Closing an energy window from both sides: 7 electrons in 6 orbitals of the radical CC=C[CH]N with the three bonds at C2 each 32° out of plane

The radical C₄H₈N (SMILES CC=C[CH]N, with its heavy atoms numbered from the left), with the three bonds at C2 each 32° out of plane. Bond lengths in Å: C1–C2 1.49; C2–H9 1.08. We keep 7 electrons in 6 localized ROHF/6-31G orbitals of the doublet, and freeze the other 32. Filled in the mean field: 1 = σ(C1–C2), 2 = σ(C2–H9), 3 = sp(N). Half filled: 4 = sp(C2). Empty: 5 = σ*(C1–C2), 6 = σ*(C2–H9).

H = Σ h_pq E_pq + ½ Σ (pq|rs)(E_pq E_rs − δ_qr E_ps), where E_pq = a_p†a_q + b_p†b_q, and a and b annihilate up and down electrons. Our bounds are for this finite model, defined by these rounded integrals, with h_pq = h_qp, (pq|rs) = (qp|rs) = (rs|pq) and all others zero. Repulsion integrals under 10 were replaced by their mean field. All energies are in millihartree.
h11 = −2877, h22 = −2813, h33 = −1834, h44 = −2293, h55 = −1937, h66 = −1978, h12 = −177, h13 = −4, h14 = −26, h15 = 248, h16 = −67, h23 = −5, h24 = −17, h25 = 79, h26 = −237, h34 = 100, h45 = −5, h46 = 13, h56 = −8
(11|11) = 687, (11|22) = 415, (11|33) = 135, (11|44) = 413, (11|55) = 623, (11|66) = 425, (22|22) = 673, (22|33) = 145, (22|44) = 415, (22|55) = 425, (22|66) = 627, (33|33) = 641, (33|44) = 173, (33|55) = 136, (33|66) = 145, (44|44) = 506, (44|55) = 420, (44|66) = 422, (55|55) = 615, (55|66) = 435, (66|66) = 633
(12|12) = 18, (14|14) = 29, (15|15) = 147, (16|16) = 19, (24|24) = 31, (25|25) = 21, (26|26) = 156, (34|34) = 16, (45|45) = 30, (46|46) = 32, (56|56) = 21
(11|12) = 18, (11|14) = −10, (11|16) = 15, (11|25) = −32, (11|26) = 83, (11|34) = −31, (11|45) = −37, (11|46) = −29, (11|56) = −10, (22|12) = 27, (22|15) = −88, (22|16) = 26, (22|24) = −14, (22|25) = −15, (22|34) = −32, (22|45) = 27, (22|46) = 39, (22|56) = −15, (33|34) = 66, (44|14) = 35, (44|15) = −94, (44|24) = 32, (44|26) = 92, (44|34) = −39, (44|46) = −13, (44|56) = 13, (55|12) = 14, (55|14) = −11, (55|15) = −12, (55|16) = 12, (55|25) = −25, (55|26) = 93, (55|34) = −32, (55|45) = −22, (55|46) = −23, (66|12) = 19, (66|15) = −96, (66|16) = 19, (66|24) = −19, (66|25) = −10, (66|34) = −33, (66|45) = 21, (66|46) = 26, (66|56) = −11
(12|16) = 15, (12|25) = −16, (12|56) = −15, (14|15) = −29, (14|24) = 10, (14|26) = 10, (14|45) = −13, (15|26) = −45, (15|34) = 10, (15|45) = −19, (16|25) = −15, (16|56) = −18, (24|26) = 33, (24|46) = 12, (25|56) = 18, (26|34) = −10, (26|46) = −23

We want a narrow window on the energy E of the lowest doublet. Is the lower bound or the trial state more at fault? The variational 2-RDM (two-electron reduced density matrix) lower bound, or bootstrap, is a semidefinite program. Its unknowns are the one- and two-body moments (expectation values), and it minimizes ⟨H⟩ under conditions that the true state meets. The moments that it finds, the minimizer, need not be those of any state. They can be taken real, and averaged over spin rotations. For an open shell, averaging over rotations makes the program smaller but the bound weaker. We start with the sum rules ⟨N⟩ = 7, ⟨E_pq N⟩ = 7⟨E_pq⟩ and ⟨S²⟩ = ¾, and with ⟨O†O⟩ ≥ 0 for every O that removes two electrons (the P condition), adds two (Q) or moves one (G). At each step we try further conditions, going on to larger ones, up to a limit, if none gains much. We shortlist them by their results, and from that list keep the cheapest that gains at least nine tenths as much as the best. We then try some larger trial states, and take the smallest that would gain more than that condition did. As if full CI were out of reach, we allow at most 178 coefficients.

For orbital 1, say, α1 = a1†a1, β1 = b1†b1, α1′ = 1 − α1, n1 = E11, m1 = 2 − n1, q1 = n1 − 1, S1 is its spin, and z1, s1 and d1 project on zero, single and double occupation. A configuration lists the number of electrons in each orbital. The upper bound comes from a cheap configuration-interaction (CI) trial state, here CI in the configurations 222100, 202102, 022120 and 112111, at −10698.196. Its main configurations, with their weights rounded down, are 222100 98.4%, 202102 0.80%, 022120 0.58%, 112111 0.13%. We start from the minimizer's likeliest configuration, and add others, now and later, in order of their gains in perturbation theory. Numbers are computed in floating point unless they are called proved. Proved bounds are rounded outwards. Unproved energies and gains can be off by 1 in their last digit, as we round them so that they add up. Working uses the printed numbers, an expectation value given without working uses the unrounded moments, and a 0 may be a small number rounded.

Step 1. P, Q and G give −10706.320, which leaves a gap of 8.124. We show a few of the moments, rounded, in units of 10⁻⁴. We mostly pick ones that differ a lot from the trial state's, or that a test below depends on.
moment | meaning | trial state | minimizer
m2 | holes in σ(C2–H9) | 173 | 242
n6 | electrons in σ*(C2–H9) | 173 | 235
m1n5 | holes in σ(C1–C2) times electrons in σ*(C1–C2) | 246 | 348
m2n5 | holes in σ(C2–H9) times electrons in σ*(C1–C2) | 13 | 77
E51² | a pair from σ(C1–C2) to σ*(C1–C2) | −1516 | −1641
E41E54 | electrons from σ(C1–C2) to sp(C2) and from sp(C2) to σ*(C1–C2) | 0 | 692
E42E62 | electrons from σ(C2–H9) to sp(C2) and from σ(C2–H9) to σ*(C2–H9) | 0 | −388
Against the trial state, the minimizer changes the terms of H that move no electrons by +10.56. Among the others, it saves most on moving two electrons from σ(C2–H9) to sp(C2) and σ*(C2–H9) (−2.56), then a pair from σ(C1–C2) to σ*(C1–C2) (−1.84), then an electron from σ(C1–C2) to σ*(C1–C2) (−1.83).

Erdahl's T1 condition is ⟨O†O + OO†⟩ ≥ 0 for any sum O of products of three annihilators. The three-body terms cancel. T2 is like T1, but for products of a creator followed by two annihilators. The negative eigenvalues of the whole T1 matrix, over spin orbitals, add up to −551 in those units, with most weight on products of the orbitals 125 (14%), 246 (14%), 126 (12%) and 145 (12%). Those of T2 add up to −2356, led by 6†26 (6%), 5†15 (5%), 2†26 (5%) and 6†46 (5%).

To find the numbered tests, we scan thousands of simple inequalities at the minimizer, and pick a few that it breaks, favouring short ones with a large estimated gain.

(1) This tests the amplitude for moving an electron from σ(C1–C2) to σ*(C1–C2) with the T1 operators u = a1b4a5, v = a1a4b4 and w = a4a5b5, writing (u,v) for ⟨u†v + vu†⟩.
(u,u) = ⟨α1β4α5 + α1′β4′α5′⟩ = ⟨¼ m1 + ¼ n5 − ¼ m1q4 − ¼ m1n5 + ¼ q4n5 − ⅓ S1·S4 + ⅓ S1·S5 − ⅓ S4·S5⟩ = ¼(184) + ¼(180) − ¼(−8) − ¼(348) + ¼(−12) − ⅓(0) + ⅓(−3) − ⅓(−1) ≈ 2.3
(v,v) = ⟨α1α4β4 + α1′α4′β4′⟩ = ⟨½ + ½ q4 − ½ s4 − ½ m1q4⟩ = 5000 + ½(15) − ½(9982) − ½(−8) = 20.5
(w,w) = ⟨α4α5β5 + α4′α5′β5′⟩ = ⟨½ − ½ q4 − ½ n5 + d5 + ½ q4n5⟩ = 5000 − ½(15) − ½(180) + 86 + ½(−12) = 4982.5
(u,v) = ⟨a5†a4α1′ − a5†a4β4⟩ = ⟨−½ E54 + ½ E54m4 + ⅙ E54m1 + ⅙ E51E14⟩ = −½(−22) + ½(−29) + ⅙(−26) + ⅙(−13) = −10
(u,w) = ⟨−a4†b5†b4a1⟩ = ⟨−⅙ E51 − ⅙ E51q4 − ⅓ E41E54⟩ = −⅙(−30) − ⅙(4) − ⅓(692) ≈ −226
(v,w) = ⟨−a5†b5†b4a1⟩ = ⟨−½ E51E54⟩ = −½(229) = −114.5
For O = 18u + 8v + w, (O,O) = 324(2.3) + 64(20.5) + 4982.5 + 288(−10) + 36(−226) + 16(−114.5) ≈ −5808, which is impossible. The trial state gives 5418. Mixing in 5808/11226 ≈ 52% of the trial state would repair it, so alone it can close at most that much of the gap.

(2) An odd number of electrons in σ(C1–C2), σ(C2–H9) and σ*(C1–C2) leaves a net spin. With Y = m1 + m2 − n5 − 1 and T = S1 + S2 + S5, Y + 2Tz is odd, so its square is at least 1, and averaging over rotations gives 3Y² + 4T² ≥ 3.
⟨Y²⟩ = ⟨1 − m1 − m2 + 3 n5 + 2 z1 + 2 z2 + 2 d5 + 2 m1m2 − 2 m1n5 − 2 m2n5⟩ = 10000 − 184 − 242 + 3(180) + 2(87) + 2(115) + 2(86) + 2(51) − 2(348) − 2(77) = 9942
⟨T²⟩ = ⟨¾ s1 + ¾ s2 + ¾ s5 + 2 S1·S2 + 2 S1·S5 + 2 S2·S5⟩ = ¾(10) + ¾(11) + ¾(8) + 2(−5) + 2(−3) + 2(3) = 11.75
⟨3Y² + 4T² − 3⟩ = 3(9942) + 4(11.75) − 30000 = −127, which is impossible. The trial state gives 0.

T2′ extends T2 by letting each of its two squares add its own single annihilators, on any of the same orbitals, to O. Three sets in braces give the orbitals for each of O's three factors. Doublet or quartet limits O to that spin.
A condition's cost is its number of Lagrange multipliers: one for an equation or inequality, and r(r + 1)/2 for each spin block with r rows, which makes 2034 for P, Q and G. Its least eigenvalue is that of its matrix at the current minimizer, in the moments' units, with a row for each distinct product of operators. Its gain is the rise in the bound when we add it and solve again.
To search for good orbitals for a type of condition, we estimate the gains of many choices, solve with up to three of the most promising, and list the best. Other candidates may just take the orbitals of a numbered test. In all we solve with 13 conditions, and list 7.
condition | cost | least eigenvalue | gain
(1) alone | 1 | – | 0.103
(2) alone | 1 | – | 0.035
T1 on {4}{1,5}{4,5} | 16 | −21 | 0.267
quartet T2 on {5,6}†{1,2}{2,5,6} | 55 | −14 | 0.438
T2 on {2,6}†{2,4}{2,6} | 126 | −43 | 0.616
doublet T2 on {2,6}†{4,6}{2,4,6} | 136 | −46 | 0.335
T2′ on {2,6}†{4}{2,4,6} | 146 | −45 | 0.505
We keep T2 on {2,6}†{2,4}{2,6}, and the gap falls to 7.508.

We can also lower the upper bound. The trial state has 8 coefficients, one for each spin-adapted configuration, and we try some with more.
trial state | coefficients | fall in energy
CI with a fixed number of electrons in each group of orbitals (2 in {1,5}, 2 in {2,6}, 2 in {3}, 1 in {4}) | 17 | 0.957
CI with at most one singly occupied orbital | 60 | 0.412
CISD (up to two electrons moved from 222100) | 87 | 4.202
multireference CISD (up to two electrons moved from 222100, 202102 or 022120) | 168 | 4.526
We move to CI with a fixed number of electrons in each group of orbitals (2 in {1,5}, 2 in {2,6}, 2 in {3}, 1 in {4}), at −10699.153, and the gap falls to 6.551.

Step 2. The unit is now 10⁻⁵.
moment | meaning | trial state | minimizer
d5 | σ*(C1–C2) doubly occupied | 602 | 856
m2 | holes in σ(C2–H9) | 1829 | 2421
s4 | sp(C2) singly occupied | 100000 | 99761
m1n5 | holes in σ(C1–C2) times electrons in σ*(C1–C2) | 2587 | 3437
E42E62 | electrons from σ(C2–H9) to sp(C2) and from σ(C2–H9) to σ*(C2–H9) | 0 | −3611

The negative eigenvalues of T1 add up to −4844, led by 125 (16%), 145 (15%), 126 (11%) and 246 (7%). Those of T2 add up to −18869, led by 6†15 (6%), 5†15 (6%), 5†45 (5%) and 5†26 (5%).

(3) W = S5·S6 − S2·S5 vanishes unless σ*(C1–C2) has an unpaired electron. If only orbital 6 has one too, W ≥ −¾, and if only 2 has, W ≥ −¼. If both have, W is 0 in the quartet and ±½√3 in the doublets. So, rounding down, W ≥ −⅞ s5.
⟨⅞ s5 + S5·S6 − S2·S5⟩ = ⅞(81) + (−66) − 38 ≈ −33, which is impossible. The trial state gives 51.

(4) An odd number of electrons in σ(C1–C2), σ(C2–H9) and σ*(C1–C2) leaves a net spin. With Y = m1 + m2 − n5 − 1 and T = S1 + S2 − S5, Y + 2Tz is odd, so 3Y² + 4T² ≥ 3.
⟨Y²⟩ = ⟨1 − m1 − m2 + 3 n5 + 2 z1 + 2 z2 + 2 d5 + 2 m1m2 − 2 m1n5 − 2 m2n5⟩ = 100000 − 1835 − 2421 + 3(1792) + 2(854) + 2(1088) + 2(856) + 2(507) − 2(3437) − 2(743) = 99370
⟨T²⟩ = ⟨¾ s1 + ¾ s2 + ¾ s5 + 2 S1·S2 − 2 S1·S5 − 2 S2·S5⟩ = ¾(126) + ¾(245) + ¾(81) + 2(−97) − 2(−30) − 2(38) = 129
⟨3Y² + 4T² − 3⟩ = 3(99370) + 4(129) − 300000 = −1374, which is impossible. The trial state gives 613. So alone it can close at most 1374/1987 ≈ 69% of the gap.

Braces limit O to some orbitals.
We solve with 10 conditions, and list 7.
condition | cost | least eigenvalue | gain
(4) alone | 1 | – | 0.028
T1 on {1,4,5} | 37 | −336 | 0.474
(3) for every choice of orbitals | 120 | – | 0.017
T2′ on {2,6}†{4}{2,4,6} | 146 | −123 | 0.022
quartet T2 on {1,4,5,6}†{1,5,6}{2,5,6} | 300 | −153 | 0.721
T2′ on {5,6}†{1,2}{5,6} | 336 | −185 | 0.664
doublet T2 on {1,2,5}†{1,4,5}{1,4,5} | 378 | −417 | 0.592
The last addition has cut the gain of T2′ on {2,6}†{4}{2,4,6} from 0.505 to 0.022. We keep quartet T2 on {1,4,5,6}†{1,5,6}{2,5,6}, and the gap falls to 5.830.

trial state | coefficients | fall in energy
the same CI with 202201, 022210 and 212002 added | 20 | 2.147
CISD (up to two electrons moved from 222100) | 87 | 3.245
multireference CISD (up to two electrons moved from 222100 or 202102) | 130 | 3.521
multireference CISD (up to two electrons moved from 222100, 202102 or 022120) | 168 | 3.569
We move to the same CI with 202201, 022210 and 212002 added, at −10701.300, and the gap falls to 3.683.

Step 3. The unit is now 10⁻⁴.
moment | meaning | trial state | minimizer
z1 | σ(C1–C2) empty | 65 | 79
m1m2 | holes in σ(C1–C2) times holes in σ(C2–H9) | 16 | 67
m1n5 | holes in σ(C1–C2) times electrons in σ*(C1–C2) | 269 | 324
m2n5 | holes in σ(C2–H9) times electrons in σ*(C1–C2) | 16 | 64
E21 | an electron from σ(C1–C2) to σ(C2–H9) | 0 | 43
Against the trial state, the minimizer changes the terms of H that move no electrons by +5.31. Among the others, it saves most on moving an electron from σ(C1–C2) to σ(C2–H9) (−1.17), then two electrons from σ(C1–C2) and σ(C2–H9) to σ*(C1–C2) and σ*(C2–H9) (−0.92), then two electrons from σ(C1–C2) and sp(C2) to σ*(C1–C2) (−0.83).

The negative eigenvalues of T1 add up to −307, led by 145 (16%), 246 (10%), 156 (10%) and 256 (9%). Those of T2 add up to −1196, led by 1†15 (5%), 5†15 (5%), 5†45 (5%) and 2†15 (5%).

(5) The spin of σ*(C2–H9) can couple to σ(C1–C2) only while that holds one electron, and S1·S6 is −¾ in a singlet and ¼ in a triplet. So S1·S6 ≤ ¼ s1.
⟨¼ s1 − S1·S6⟩ = ¼(20) − 9 = −4, which is impossible. The trial state gives 1.3.

(6) This tests the amplitude for moving two electrons from σ(C1–C2) and σ*(C1–C2) to σ(C2–H9) and σ*(C2–H9) with the T1 operators u = a1a4a5 and v = a2a4a6.
(u,u) = ⟨α1α4α5 + α1′α4′α5′⟩ = ⟨¼ m1 + ¼ n5 − ¼ m1q4 − ¼ m1n5 + ¼ q4n5 + ⅓ S1·S4 + ⅓ S1·S5 + ⅓ S4·S5⟩ = ¼(177) + ¼(175) − ¼(19) − ¼(324) + ¼(14) + ⅓(−4) + ⅓(−3) + ⅓(−3) ≈ 2.4
(v,v) = ⟨α2α4α6 + α2′α4′α6′⟩ = ⟨¼ m2 + ¼ n6 − ¼ m2q4 − ¼ m2n6 + ¼ q4n6 + ⅓ S2·S4 + ⅓ S2·S6 + ⅓ S4·S6⟩ = ¼(235) + ¼(225) − ¼(29) − ¼(422) + ¼(17) + ⅓(−6) + ⅓(−5) + ⅓(−5) ≈ 1.2
(u,v) = ⟨a2†a6†a5a1⟩ = ⟨⅙ E21E65 − ⅙ E61E25⟩ = ⅙(25) − ⅙(−6) ≈ 5.2
For O = u − v, (O,O) = 2.4 + 1.2 − 2(5.2) = −6.8, which is impossible. The trial state gives 2.7. So alone it can close at most 6.8/9.5 ≈ 72% of the gap.

We can ask that a few orbitals have a positive reduced density matrix, with only the electron numbers and spins that the other orbitals can complete. Its higher moments are new unknowns, shared with any other condition on those orbitals. A density matrix has a row for each allowed state. Higher moments are chosen to make the least eigenvalue as large as possible, even where kept conditions share them.
We solve with 16 conditions, and list 9.
condition | cost | least eigenvalue | gain
(6) alone | 1 | – | 0.087
density matrix of {1,6} | 15 | −1.9 | 0.032
(5) for every choice of orbitals | 30 | – | 0.034
T1 on {4}{1,2}{5,6} | 46 | −4.8 | 0.146
density matrix of {1,4,5} | 104 | −2.3 | 0.269
T2′ on {1,5}†{1,4}{1,4,5} | 274 | −26 | 0.234
T2′ on {5,6}†{1,2}{5,6} | 336 | −8.2 | 0.169
doublet T2 on {1,2,4}†{1,5}{1,2,5,6} | 666 | −19 | 0.459
T2 on {2,4,5,6}†{1,5,6}{1,5,6} | 744 | −18 | 0.468
We keep doublet T2 on {1,2,4}†{1,5}{1,2,5,6}, and the gap falls to 3.224.

trial state | coefficients | fall in energy
the same CI with 122020, 112102 and 202120 added | 24 | 0.604
CISD (up to two electrons moved from 222100) | 87 | 1.098
multireference CISD (up to two electrons moved from 222100 or 202102) | 130 | 1.374
multireference CISD (up to two electrons moved from 222100, 202102 or 022120) | 168 | 1.422
We move to the same CI with 122020, 112102 and 202120 added, at −10701.904, and the gap falls to 2.620.

Step 4.
moment | meaning | trial state | minimizer
n5 | electrons in σ*(C1–C2) | 149 | 172
m1n5 | holes in σ(C1–C2) times electrons in σ*(C1–C2) | 273 | 309
m2n5 | holes in σ(C2–H9) times electrons in σ*(C1–C2) | 19 | 55
m2n6 | holes in σ(C2–H9) times electrons in σ*(C2–H9) | 383 | 418
E21 | an electron from σ(C1–C2) to σ(C2–H9) | 12 | 49

The negative eigenvalues of T1 add up to −184, led by 145 (11%), 246 (11%), 256 (9%) and 266 (8%). Those of T2 add up to −681, led by 6†26 (6%), 5†26 (6%), 2†26 (6%) and 6†15 (5%).

(7) This tests the amplitude for moving two electrons from σ(C1–C2) and σ*(C1–C2) to σ(C2–H9) and σ*(C2–H9) with the T1 operators u = a1a4a5, v = a2a4a6 and w = a1a5a6.
(u,u) = ⟨α1α4α5 + α1′α4′α5′⟩ = ⟨¼ m1 + ¼ n5 − ¼ m1q4 − ¼ m1n5 + ¼ q4n5 + ⅓ S1·S4 + ⅓ S1·S5 + ⅓ S4·S5⟩ = ¼(174) + ¼(172) − ¼(12) − ¼(309) + ¼(3) + ⅓(−4) + ⅓(−5) + ⅓(−5) ≈ 2.3
(v,v) = ⟨α2α4α6 + α2′α4′α6′⟩ = ⟨¼ m2 + ¼ n6 − ¼ m2q4 − ¼ m2n6 + ¼ q4n6 + ⅓ S2·S4 + ⅓ S2·S6 + ⅓ S4·S6⟩ = ¼(233) + ¼(224) − ¼(12) − ¼(418) + ¼(3) + ⅓(−5) + ⅓(−4) + ⅓(−6) = 2.5
(w,w) = ⟨α1α5α6 + α1′α5′α6′⟩ = ⟨½ m1 − ¼ m1n5 − ¼ m1n6 + ¼ n5n6 + ⅓ S1·S5 + ⅓ S1·S6 + ⅓ S5·S6⟩ = ½(174) − ¼(309) − ¼(46) + ¼(46) + ⅓(−5) + ⅓(6) + ⅓(−6) ≈ 8.1
(u,v) = ⟨a2†a6†a5a1⟩ = ⟨⅙ E21E65 − ⅙ E61E25⟩ = ⅙(27) − ⅙(−5) ≈ 5.3
(u,w) = ⟨a6†a4α1′ − a6†a4α5⟩ = ⟨⅙ E64m1 − ⅙ E64n5 + ⅙ E61E14 + ⅙ E54E65⟩ = ⅙(−12) − ⅙(−8) + ⅙(−7) + ⅙(1) ≈ −1.7
(v,w) = ⟨a1†a5†a4a2⟩ = ⟨⅙ E12E54 − ⅙ E52E14⟩ = ⅙(−1) − ⅙(−1) = 0
For O = 8u − 8v + w, (O,O) = 64(2.3) + 64(2.5) + 8.1 − 128(5.3) + 16(−1.7) − 16(0) ≈ −390, which is impossible. The trial state gives 131.

We solve with 13 conditions, and list 6.
condition | cost | least eigenvalue | gain
T1 on {1,2}{4,5}{5,6} | 126 | −4.7 | 0.200
T1 on {1,2,4,5} | 220 | −9.1 | 0.265
T2 on {2,4,5,6}†{1,5,6}{1,5,6} | 744 | −7.6 | 0.153
quartet T2 on {1,2,4,6}†{1,4,5,6}{2,4,5,6} | 820 | −6.8 | 0.304
density matrix of {1,4,5,6} | 846 | −0.31 | 0.636
T2′ on {1,2,4,5}†{2,6}{1,2,6} | 981 | −9.6 | 0.258
We keep the density matrix of {1,4,5,6}, and the gap falls to 1.984.

trial state | coefficients | fall in energy
the same CI with 022102, 112120 and 211201 added | 29 | 0.385
CISD (up to two electrons moved from 222100) | 87 | 0.494
multireference CISD (up to two electrons moved from 222100 or 202102) | 130 | 0.770
CISDT (up to three electrons moved from 222100) | 172 | 0.535
We move to multireference CISD (up to two electrons moved from 222100 or 202102), at −10702.674, and the gap falls to 1.214.

Step 5.
moment | meaning | trial state | minimizer
m1n6 | holes in σ(C1–C2) times electrons in σ*(C2–H9) | 23 | 40
m2n6 | holes in σ(C2–H9) times electrons in σ*(C2–H9) | 389 | 414
n5n6 | electrons in σ*(C1–C2) times electrons in σ*(C2–H9) | 18 | 35
E21 | an electron from σ(C1–C2) to σ(C2–H9) | 34 | 50
E42E62 | electrons from σ(C2–H9) to sp(C2) and from σ(C2–H9) to σ*(C2–H9) | −284 | −350
Against the trial state, the minimizer changes the terms of H that move no electrons by +2.09. Among the others, it saves most on moving an electron from σ(C1–C2) to σ(C2–H9) (−0.44), then two electrons from σ(C2–H9) to sp(C2) and σ*(C2–H9) (−0.44), then two electrons from σ(C1–C2) and σ(C2–H9) to σ*(C1–C2) and σ*(C2–H9) (−0.41).

The negative eigenvalues of T1 add up to −144, led by 246 (16%), 126 (11%), 266 (8%) and 256 (8%). Those of T2 add up to −531, led by 2†26 (7%), 6†26 (6%), 5†26 (5%) and 2†24 (5%).

(8) This tests the amplitude for moving two electrons from σ(C2–H9) to sp(C2) and σ*(C2–H9) with the T1 operators u = a2b2a6, v = a1b1a6 and w = a4a6b6.
(u,u) = ⟨α2β2α6 + α2′β2′α6′⟩ = ⟨½ n6 + z2 − ½ m2n6⟩ = ½(222) + 101 − ½(414) = 5
(v,v) = ⟨α1β1α6 + α1′β1′α6′⟩ = ⟨½ n6 + z1 − ½ m1n6⟩ = ½(222) + 72 − ½(40) = 163
(w,w) = ⟨α4α6β6 + α4′α6′β6′⟩ = ⟨½ − ½ q4 − ½ n6 + d6 + ½ q4n6⟩ = 5000 − ½(11) − ½(222) + 96 + ½(6) = 4982.5
(u,v) = ⟨a2†b2†b1a1⟩ = ⟨½ E21²⟩ = ½(41) = 20.5
(u,w) = ⟨−a4†b6†b2a2⟩ = ⟨−½ E42E62⟩ = −½(−350) = 175
(v,w) = ⟨−a4†b6†b1a1⟩ = ⟨−½ E41E61⟩ = −½(11) = −5.5
For O = 20u − 3v − w, (O,O) = 400(5) + 9(163) + 4982.5 − 120(20.5) − 40(175) + 6(−5.5) = −1043.5, which is impossible. The trial state gives 1404.

We solve with 12 conditions, and list 7.
condition | cost | least eigenvalue | gain
density matrix of {2,4,6} | 104 | −1.5 | 0.185
T1 on {1,2,4,6} | 220 | −13 | 0.227
quartet T2 on {2,4,5,6}†{1,5,6}{2,5,6} | 300 | −4.4 | 0.047
quartet T2 on {1,2,4,6}†{1,4,5,6}{2,4,5,6} | 820 | −7.5 | 0.361
density matrix of {1,2,4,6} | 846 | −0.49 | 0.749
T2′ on {1,4,5,6}†{2,6}{2,5,6} | 981 | −10 | 0.154
doublet T2 on {1,4,5,6}†{2,6}{2,4,5,6} | 1176 | −11 | 0.232
The last addition has raised the gain of quartet T2 on {1,2,4,6}†{1,4,5,6}{2,4,5,6} from 0.304 to 0.361. We keep the density matrix of {1,2,4,6}, and the gap falls to 0.465.

trial state | coefficients | fall in energy
the same CI with 002221, 012121 and 012022 added | 134 | 0.035
the same CI with 002221, 012121, 012022, 011221, 012220, 022021, 112021 and 012211 added | 142 | 0.046
multireference CISD (up to two electrons moved from 222100, 202102 or 022120) | 168 | 0.048
The condition gained more, so the trial state stays.

We stop here, at our limit of five steps.

These five additions cost 2784. Leaving out each addition in turn would lose 0.000, 0.009, 0.001, 0.626 and 0.749. So T2 on {2,6}†{2,4}{2,6} could now be dropped. For comparison, with the last trial state, P, Q and G would leave 0.451 with all of T1 at a cost of 2695, or 0.086 with all of T2′ at a cost of 30201.

For the member of the multiplet with Sz = S, which S₊ annihilates, instead of the average over rotations, P, Q and G alone would cost 5772 and leave an energy gap of 1.426.

For the conditions that we kept, the Lagrange multipliers write H as a constant plus terms with nonnegative expectation values (a sum-of-squares certificate, too long to print). Rounding them and the trial state, checking in exact arithmetic and rounding the result outwards proves −10703.140 ≤ E ≤ −10702.673.
Evaluating the certificate in the trial state shows where the remaining gap is, rounded so as to add up: 0.041 in P, 0.060 in Q, 0.144 in G, 0.034 in quartet T2 on {1,4,5,6}†{1,5,6}{2,5,6}, 0.012 in doublet T2 on {1,2,4}†{1,5}{1,2,5,6}, 0.091 in the density matrix of {1,4,5,6} and 0.083 in the density matrix of {1,2,4,6}. The other condition has under 0.001. Full CI, which is affordable here, gives −10702.723, so 0.049 of the gap is the trial state's own error.